Delsarte–Yudin and Cohn–Woo three-point bounds for 65 particles on the sphere S⁸ with the Yukawa repulsion exp(−1.2r)/r

N = 65 classical particles lie on the unit sphere in ℝ⁹, and r is the chord between two. The energy E sums exp(−1.2r)/r over all 2080 pairs, and E₀ is its minimum.

Bounds are rounded outwards (lower ones down, upper ones up). The percentages that pairs and triples leave or close come from the printed bounds.

Write exp(−1.2r)/r as f(t), with t = x·y = 1 − r²/2. The zonal polynomials of S⁸ are P₁ = t, P₂ = (9t² − 1)/8, P₃ = (11t³ − 3t)/8, P₄ = (143t⁴ − 66t² + 3)/80, P₅ = (39t⁵ − 26t³ + 3t)/16, … By the addition theorem, each structure factor S_k = 1 + (2/65) Σ_pairs P_k(t) is a sum of squares. For h = Σ c_k P_k,
E = 2112.5 c₀ − 32.5 h(1) + Σ_pairs (f − h) + 32.5 Σ_(k≥1) c_k S_k,
so E₀ ≥ 2112.5 c₀ − 32.5 h(1) if h ≤ f and c₁, c₂, … ≥ 0.

Where should h touch f? The uniform moments are ⟨t^j⟩ = 0, 1/9, 0, 1/33, 0, … If S₁ to S_m vanished, a particle's 64 partners would have Σ t^j = 65⟨t^j⟩ − 1 = −1, 56/9, −1, 32/33, −1, … up to j = m. Rule m, the Gauss or Radau quadrature for these sums, puts w partners at each root t of a polynomial. As f's derivatives are nonnegative, its Hermite interpolant there is an h ≤ f. Each has c_k ≥ 0, and proves E₀ ≥ 32.5 Σ w f. The last column is the rule's own 1 + Σ w P_(m+1)(t), which no real configuration can make negative. All entries are calculated from the unrounded t and w.
m | polynomial | t (w) | f(t) | lower bound | S_(m+1)
1 | 64t + 1 | −0.016 (64) | 0.1269 | 263.8 | −7.0
2 | (t + 1)(567t − 47) | −1 (5.82), 0.083 (58.18) | 0.04536, 0.1454 | 283.4 | −6.6
3 | 495t² + 72t − 47 | −0.389 (26.23), 0.244 (37.77) | 0.08116, 0.1859 | 297.40 | −0.42
4 | (t + 1)(517t² + 50t − 47) | −1 (0.38), −0.354 (27.79), 0.257 (35.83) | 0.04536, 0.08437, 0.1900 | 297.990 | 1.2
At m = 5, 121t³ + 396t² + 39t − 36 has a root outside (−1, 1). Rule 4 has S₆ = 2.4, S₇ = 0.22, S₈ = 0.90, S₉ = 0.81, S₁₀ = 1.5, and nothing negative up to k = 18, so by duality those degrees add nothing.

For an explicit h of degree 4, round the nodes to −1, −0.35, −0.35, 0.25, 0.25 (doubled where h is tangent). Calculated unrounded and shown to 6 decimals, f's divided differences are
order 0: 0.045359, 0.084718, 0.084718, 0.187791, 0.187791
order 1: 0.060552, 0.093246, 0.171788, 0.309191
order 2: 0.050298, 0.130903, 0.229004
order 3: 0.064484, 0.163502
order 4: 0.079215
h = 0.045359 + 0.060552(t + 1) + 0.050298(t + 1)(t + 0.35) + 0.064484(t + 1)(t + 0.35)² + 0.079215(t + 1)(t + 0.35)²(t − 0.25)
= 0.128989 + 0.174908t + 0.191408t² + 0.179345t³ + 0.079215t⁴
= 0.152657 + 0.223821 P₁ + 0.202639 P₂ + 0.130433 P₃ + 0.044316 P₄.
Here f − h = (t + 1)(t + 0.35)²(t − 0.25)² f⁽⁵⁾(ξ)/120 ≥ 0, h(1) = 0.753866 and E₀ ≥ 297.98.

Could real particles follow rule 4? Call its shells A, B, C. The polynomials ℓ_a = Σ ℓ_ak P_k that are 1 on shell a and 0 on the others are 0.0249 + 0.119 P₁ + 1.0942 P₂, 0.3696 − 1.8824 P₁ − 2.2521 P₂, 0.6055 + 1.7634 P₁ + 1.1579 P₂. Sums of their products would be uniform averages, so a pair in shell c, at t, would carry 65 Σ ℓ_ak ℓ_bk P_k(t)/n_k − ℓ_a(1)δ_bc − ℓ_b(1)δ_ac triangles with the other sides a and b, where n_k = 1, 9, 44 counts harmonics. The table uses the unrounded t and ℓ, and takes each triangle on one of its sides.
ab on c | Gram determinant | count
AA on A | −4 | −0.77
AB on A | −1.833 | 2.341
AC on A | −0.552 | −2.193
BB on A | −0.5 | −9.218
BC on A | −0.009 | 34.669
CC on A | −0.264 | 3.354
BB on B | 0.536 | 7.477
BC on B | 0.748 | 19.44
CC on B | 0.696 | 15.918
CC on C | 0.836 | 22.448
The count is negative for AA on A, AC on A and BB on A. The count is positive, although a negative determinant forbids the triangle, for AB on A, BC on A and CC on A.

For three distinct particles x, y, z let u = x·y, v = x·z, p = y·z − uv and q = (1 − u²)(1 − v²). The zonal polynomials of the azimuths about x become Q₀ = 1, Q₁ = p, Q₂ = (8p² − q)/7, Q₃ = (10p³ − 3pq)/7, Q₄ = (40p⁴ − 20p²q + q²)/21, Q₅ = (56p⁵ − 40p³q + 5pq²)/21, … Averaged over triples, M_k[i, j] = 63⟨u^i v^j Q_k⟩ + ⟨u^(i+j) (1 − u²)^k⟩ is positive semidefinite, by the same addition theorem, and the Gram determinant requires q ≥ p². A semidefinite program adds this up to total degree D, and interval arithmetic verifies its bound.
D | moments | nearest shells t (w) with w > 0.06, uncertified | lower bound | seconds
8 | 40 | −1 (0.3), −0.78 (0.1), −0.35 (27.7), 0.26 (35.8) | 298.049 | 0.3
10 | 66 | −1 (0.1), −0.83 (0.6), −0.36 (24.9), −0.19 (3.3), 0.26 (35) | 298.124 | 0.8
12 | 101 | …, −0.88 (0.1), −0.53 (5.4), −0.3 (23.3), 0.09 (1.7), 0.27 (33.4) | 298.183 | 3.0
14 | 146 | …, −0.56 (3.3), −0.33 (22.7), −0.11 (3), 0.17 (5.3), 0.28 (29.4) | 298.212 | 11
16 | 203 | …, −0.39 (8.8), −0.28 (16.1), 0.07 (1.8), 0.26 (28.1), 0.32 (5.4) | 298.218 | 33

The best of 1000 numerical descents has, numerically, 22 kinds of site, with t from −0.652 to 0.389. Its verified energy gives 298.218 ≤ E₀ ≤ 298.541. Random positions average 327.08, so the correlation energy (the amount that the upper bound saves) is 28.54. Pairs alone leave 1.9% of the correlation energy. Triples close 10.7% of that at D = 8, 24.3% at D = 10, 35.0% at D = 12, 40.3% at D = 14 and 41.4% at D = 16, leaving 1.1%.

At D = 12 the gain over pairs (uncertified) falls to 33% without M₁, 48% without M₂ and 28% without M₃. It stays above 95% without any one of q ≥ p², M₀, M₄ and M₅. These tests don't cover the other constraints. At D = 16, S₁ to S₆ are 0, 0.00029, 0, 0.032, 1.4, 2.0 in the relaxed optimum (where 0 means under 10⁻⁴) and 8.5×10⁻⁸, 0.00026, 0.0055, 0.081, 1.5, 1.5 in the trial. On the trial, the certificate's slack comes from penalized triangles (29%), M₃ (27%), M₂ (23%), M₄ (13%) and smaller terms (8%). No pair's slack can exceed the gap, so interval bounds on it show that a ground state has every r ≥ 0.25.